Stark shift of nitric acid at 15 kV/cm

Treat nitric acid (SMILES O=[N+]([O-])O), with the dihedral O–N–O–H near 0°, as a rigid rotor with principal axes a, b and c, ignoring nuclear spin and any torsion or inversion (whose tunnelling can average away a component of a real dipole). Its calculated dipole (B3LYP/def2-SVPD) is 2.21 D along the a axis and 0.84 D along the b axis. With no angular momentum about the field, a state is a function of the field's direction n = (x, y, z) in the frame (a, b, c). In GHz, with its rounded rotational constants, a coupling of 0.5034 per D·kV/cm and L = −i n×∇ on the unit sphere,

H = 13.1 L_x² + 12.2 L_y² + 6.31 L_z² − 16.7x − 6.3y.

Bound its lowest eigenvalue E, and how well 15 kV/cm orients the dipole. All claims are about this model, not about experiment.

Bounds, including derived ones and any figure marked "at least", are rounded outwards (lower ones down, upper ones up), and the field term's minimum is rounded down. Gaps and percentages come from the printed bounds.

The field term alone gives E ≥ −17.8489. To use the kinetic energy, take Barta's bound E ≥ min Hψ/ψ with ψ = exp(k·n). The linear part of this local energy is (18.51k_x − 16.7)x + (19.41k_y − 6.3)y, when k_z = 0, and the rest is −13.1(n×k)_x² − 12.2(n×k)_y² − 6.31(n×k)_z². Cancelling the linear part, with k ≈ (0.902, 0.325, 0), proves E ≥ −11.32. The better choice k = (0.6, 0.22, 0) has

Hψ/ψ ≈ −5.594x − 2.03y − 0.305x² + 1.666xy − 2.272y² − 5.026z².

Add 5.03(x² + y² + z² − 1), which is zero, and complete the squares:

4.725(x + 0.1763y − 0.592)² + 2.612(y − 0.1998)² + 0.00396z² − 6.79.

Done in exact fractions, this gives E ≥ −6.80.

From above, k = (0.76, 0.28, 0) has |⟨n⟩| = coth 2|k| − 1/(2|k|) = 0.464210, with |k| = 0.809938, and energy (0.464210/0.809938)(9.255·0.76² + 9.705·0.28² − 16.7·0.76 − 6.3·0.28). Hence E ≤ −4.785.

For a convergent ladder, keep the spherical harmonics up to J, and within the rest replace the field term by its minimum, about −17.8489. That lowers H and leaves only shell J + 1 coupled; higher shells lie above 6.31(J + 2)(J + 3) − 17.8489. At J = 0 the coupled levels solve E = −16.7²/[3(0.66 − E)] − 6.3²/[3(1.56 − E)], the rest of shell 1 lies at 7.45, and the bound is the least of all these.

J | lower | Ritz (upper) | gap/|E| | time
0 | −10.0 | 0 | 207% | 6 ms
1 | −4.95 | −4.57 | 7.9% | 6 ms
2 | −4.8290 | −4.8249 | 0.085% | 5 ms
3 | −4.828301 | −4.828283 | 0.00037% | 6 ms
4 | −4.8282984 | −4.8282982 | 4.1×10⁻⁶% | 7 ms

So the exponentials miss E by 41% from below and 0.90% from above, and the ladder passes them at J = 1 and J = 2. Second-order perturbation theory, −(16.7²/18.51 + 6.3²/19.41)/3 = −5.704, is too low by at least 0.87. Harmonic libration about the field, with quanta 15.01 and 20.96, gives half their sum less 17.8489, or 0.136, too high by at least 4.9. Taken alone, the dipole along a gives [−4.3161, −4.3160] and the dipole along b gives [−0.66520, −0.66519]; their sum is too low by at least 0.15.

E is concave in the field, and its slope against the relative field is −√(16.7² + 6.3²)⟨cos⟩, for the angle between dipole and field. At 14.85 and 15.15 kV/cm it is at least −4.74445 and −4.91263, against at most −4.82829 midway. So (−4.74445 + 4.82829)/0.01 ≤ √(16.7² + 6.3²)⟨cos⟩ ≤ (−4.82829 + 4.91263)/0.01, and for nitric acid ⟨cos⟩ lies in [0.4697, 0.4726]. The last Ritz state has ⟨n⟩ = (0.443, 0.161, 0), uncertified, for a dipole along (0.936, 0.353, 0). The next eigenvalue of this H, 18.51 above E without a field, lies in [17.30446, 17.30447] by the last row's matrices, which is 22.1327 to 22.1328 above it.

Gaps and ratios use the printed bounds unless stated. Intermediate decimals and uncertified values are each rounded from full precision, but the libration estimate uses the printed ones. The comparisons with E use the table's best bounds, which are tighter than the worked exponentials'.